Bounds on ground-state correlations in the ionic Hubbard model on the diamond chain at n = 1

Spin-½ electrons move on an infinite one-dimensional lattice with sites A, B and C in each cell. Each cell's bonds, with the far end's cell offset in brackets, are A–B, A–C, B–A(1), C–A(1). Coordination numbers are 4 for A, and 2 for B and C.

  H = −Σ_bonds t T_ij + Σ_sites [(U/2) q_i² + ε q_i],

with T_ij = Σ_σ (c†_iσ c_jσ + h.c.) and q_i = n_i − 1. Here t = 1 and U = 4; ε = 0.5 on A; ε = −0.5 on B and C. There is n = 1 electron per site, and e is the ground-state energy per site. What can be proved about ⟨q(B0)⟩ and ⟨q(B0)²⟩ and about other local means, in any ground state averaged over the translations and point symmetries of H? Sites are named by position, so B1 is site B of cell 1.

Bounds and proved ranges are rounded outwards (lower ends down, upper ends up). Percentages and ratios come from the printed numbers.

Averaging also over spin rotations changes none of the means bounded here. The state's expectation values (moments) have the given density, and obey four more kinds of constraint. Minimizing and maximizing a mean over all symmetric moments that do so is a semidefinite program, whose dual certifies the range.

Positivity: ⟨O†O⟩ ≥ 0 for every O on one bond, and for all linear combinations of the following. Operators are taken from windows: those of radius 0 to 4, counted in bonds, around the sites A0 B0 hold 2, 6, 9, 12 and 15 sites. The largest supplies c_i; b_i. That of radius 1 supplies S_i; {n_i, n_i²}; c_i c_i; c†_i c_j; c_i c_j; q_i c_j; S_i c_j; c†_i c_j c_j; S_i S_j; S_i b_j. Here a pair i, j is a bond; b_iσ = (2n_i,−σ − 1)c_iσ; S is the spin. Adjoints and all spin components are included. Positivity is also imposed for all O on the sites A0 B0 C0 A1. These involve 829 moments and give e ≥ −0.6635.

Energy: a ground state lies below every trial state. Uncorrelated sites, filled at random so as to minimize just the on-site terms, have energy 0. A Hartree–Fock state (local spins up to 0.41, a net spin of 0.17 per site) gives e ≤ −0.5766. Matrix-product states of bond dimension 16, 40 and 100 give e ≤ −0.6283, −0.6294 and −0.6295, the last with Sᶻ = 1/2 per cell. So the moments' energy is held below −0.6295.

Stationarity: ⟨[H, O]⟩ = 0 for every number-conserving O. A search among O of low degree gave 25 independent equations with no new moments, raising the bound to −0.6625. Examples follow. We write P_ij = c†_i↑ c†_i↓ c_j↓ c_j↑ + h.c., X_ij = Σ_σ (c†_iσ c_jσ + h.c.)(n_i,−σ − ½), Y_ij = Σ_σ (c†_iσ c_jσ + h.c.)(n_i,−σ − n_j,−σ)², S_ij = ½ c†_i σ c_j + h.c. (σ being the Pauli matrices) and R_kij = c†_k↑ c†_k↓ (c_i↓ c_j↑ + c_j↓ c_i↑) + h.c.
O = Σ_σ c†_iσ c_jσ − h.c., with i = B1, j = A1, gives after merging equivalent terms
  −2⟨q(A1)⟩ + 2⟨q(B1)⟩ − ⟨T(A1,B1)⟩ − 4⟨X(A1,B1)⟩ + 4⟨X(B1,A1)⟩ + ⟨T(B1,C1)⟩ − ⟨T(A1,A2)⟩ + ⟨T(B0,B1)⟩ + ⟨T(C0,B1)⟩ = 0.
From the best trial state's unrounded means these terms are about 0.16218, 0.08110, −0.74367, 0.22244, 0.17556, 0.08109, 0.00943, 0.00594 and 0.00594, with sum 0.00001. Without stationarity, the moments found at the lowest and highest ⟨q(B0)⟩ make it −1.20 and 1.03.
O = Σ_σ (n_i,−σ − ½) c†_iσ c_jσ − h.c., with i = A1, j = B1, gives after merging equivalent terms
  −1 + 2⟨q(A1)²⟩ − ⟨q(A1) q(B1)⟩ + 4⟨S(A1)·S(B1)⟩ + 2⟨P(A1,B1)⟩ + ⟨X(A1,B1)⟩ + 2⟨Y(A1,B1)⟩ + ⟨X(A1,A2)⟩ − 0.5⟨q(A1) T(B1,C1)⟩ + 2⟨S(A1)·S(B1,C1)⟩ + ⟨R(A1,B1,C1)⟩ − 0.5⟨q(A1) T(B0,B1)⟩ + 2⟨S(A1)·S(B0,B1)⟩ + ⟨R(A1,B0,B1)⟩ − 0.5⟨q(A1) T(C0,B1)⟩ + 2⟨S(A1)·S(C0,B1)⟩ + ⟨R(A1,C0,B1)⟩ = 0.
Without stationarity, the moments found at the lowest and highest ⟨q(B0)⟩ make it 0.02 and 0.17.
O = Σ_σ (n_i,−σ − ½) c†_iσ c_jσ − h.c., with i = B1, j = A1, gives after merging equivalent terms
  −1 + 2⟨q(B1)²⟩ − ⟨q(A1) q(B1)⟩ + 4⟨S(A1)·S(B1)⟩ + 2⟨P(A1,B1)⟩ − ⟨X(B1,A1)⟩ + 2⟨Y(A1,B1)⟩ + ⟨X(B1,C1)⟩ + ⟨X(B0,B1)⟩ + ⟨X(C0,B1)⟩ − 0.5⟨q(B1) T(A1,A2)⟩ + 2⟨S(B1)·S(A1,A2)⟩ + ⟨R(B1,A1,A2)⟩ = 0.
From the best trial state's unrounded means these terms are about −1.00, 0.31, 0.06, −0.90, 0.11, −0.04, 1.20, 0.14, 0.04, 0.04, 0.06, −0.14 and 0.12, which cancel to two decimals. Without stationarity, the moments found at the lowest and highest ⟨q(B0)⟩ make it 0.03 and 0.15.

Stability: the state is a ground state of H − μN for some chemical potential μ, so ⟨O†[H − μN, O]⟩ ≥ 0. This is imposed for linear combinations of one-site operators from the window of radius 1. Since μ is unknown, they have to conserve N. For Hermitian O it is the sum rule ⟨[O, [H, O]]⟩ ≥ 0:
  O = q(B0) gives 2⟨T(A0,B0)⟩ ≥ 0.

The table has the proved ranges as constraints are added, and then as some are weakened again.
constraints | ⟨q(B0)⟩ | ⟨q(B0)²⟩ | seconds
single bonds and energy | −0.307 to 0.380 | 0.015 to 0.786 | <0.1
positivity and energy | −0.024 to 0.113 | 0.099 to 0.239 | 6
+ stationarity | 0.020 to 0.072 | 0.131 to 0.208 | 7
+ stability | 0.020 to 0.072 | 0.131 to 0.208 | 8
all four, with the mean-field ceiling −0.5766 | 0.001 to 0.099 | 0.113 to 0.251 | 8
no energy ceiling | −0.402 to 0.403 | 0.000 to 1.000 | 7
no energy ceiling and no stability | −0.457 to 0.425 | 0.000 to 1.000 | 7
For ⟨q(B0)⟩, stationarity narrows the range by 62%. With no ceiling it is 15 times as wide, and there stability cuts 8.7% of the range. For ⟨q(B0)²⟩, stationarity narrows the range by 45%. With no ceiling it is 13 times as wide.

With all constraints, the proved ranges are these, beside uncertified values.
mean | bonds apart | proved range | best trial state | mean field
⟨q(B0)⟩ | 0 | 0.020 to 0.072 | 0.041 | 0.040
⟨q(A0)⟩ | 0 | −0.144 to −0.041 | −0.081 | −0.081
⟨q(B0)²⟩ | 0 | 0.131 to 0.208 | 0.157 | 0.164
⟨q(A0)²⟩ | 0 | 0.232 to 0.346 | 0.270 | 0.298
⟨T(A0,B0)⟩ | 1 | 0.704 to 0.821 | 0.744 | 0.725
⟨T(B0,C0)⟩ | 2 | −0.124 to 0.225 | 0.081 | 0.081
⟨T(B0,B1)⟩ | 2 | −0.447 to 0.460 | 0.006 | 0.015
⟨S(A0)·S(B0)⟩ | 1 | −0.276 to −0.098 | −0.226 | −0.181
⟨S(B0)·S(C1)⟩ | 2 | −0.419 to 0.250 | 0.150 | 0.169
⟨S(A0)·S(A1)⟩ | 2 | −0.084 to 0.160 | 0.083 | 0.105
⟨S(B0)·S(C0)⟩ | 2 | −0.048 to 0.187 | 0.176 | 0.172
⟨q(A0) q(B0)⟩ | 1 | −0.091 to −0.040 | −0.060 | −0.069
⟨q(B0) q(C1)⟩ | 2 | −0.081 to 0.075 | −0.002 | −0.0003
⟨q(B0) q(C0)⟩ | 2 | −0.065 to 0.028 | −0.016 | −0.015
⟨P(A0,B0)⟩ | 1 | 0.040 to 0.074 | 0.056 | 0.065

The sign of the spin correlation is antiferromagnetic for ⟨S(A0)·S(B0)⟩, and left open for ⟨S(B0)·S(C1)⟩, ⟨S(A0)·S(A1)⟩ and ⟨S(B0)·S(C0)⟩. The ranges prove, for instance, ⟨q(B0)⟩ > ⟨q(A0)⟩ and ⟨q(A0)²⟩ > ⟨q(B0)²⟩. They exclude none of the mean-field values. The energy itself is known to 5.2% of the 0.6295 gained over the uncorrelated sites: −0.6625 ≤ e ≤ −0.6295.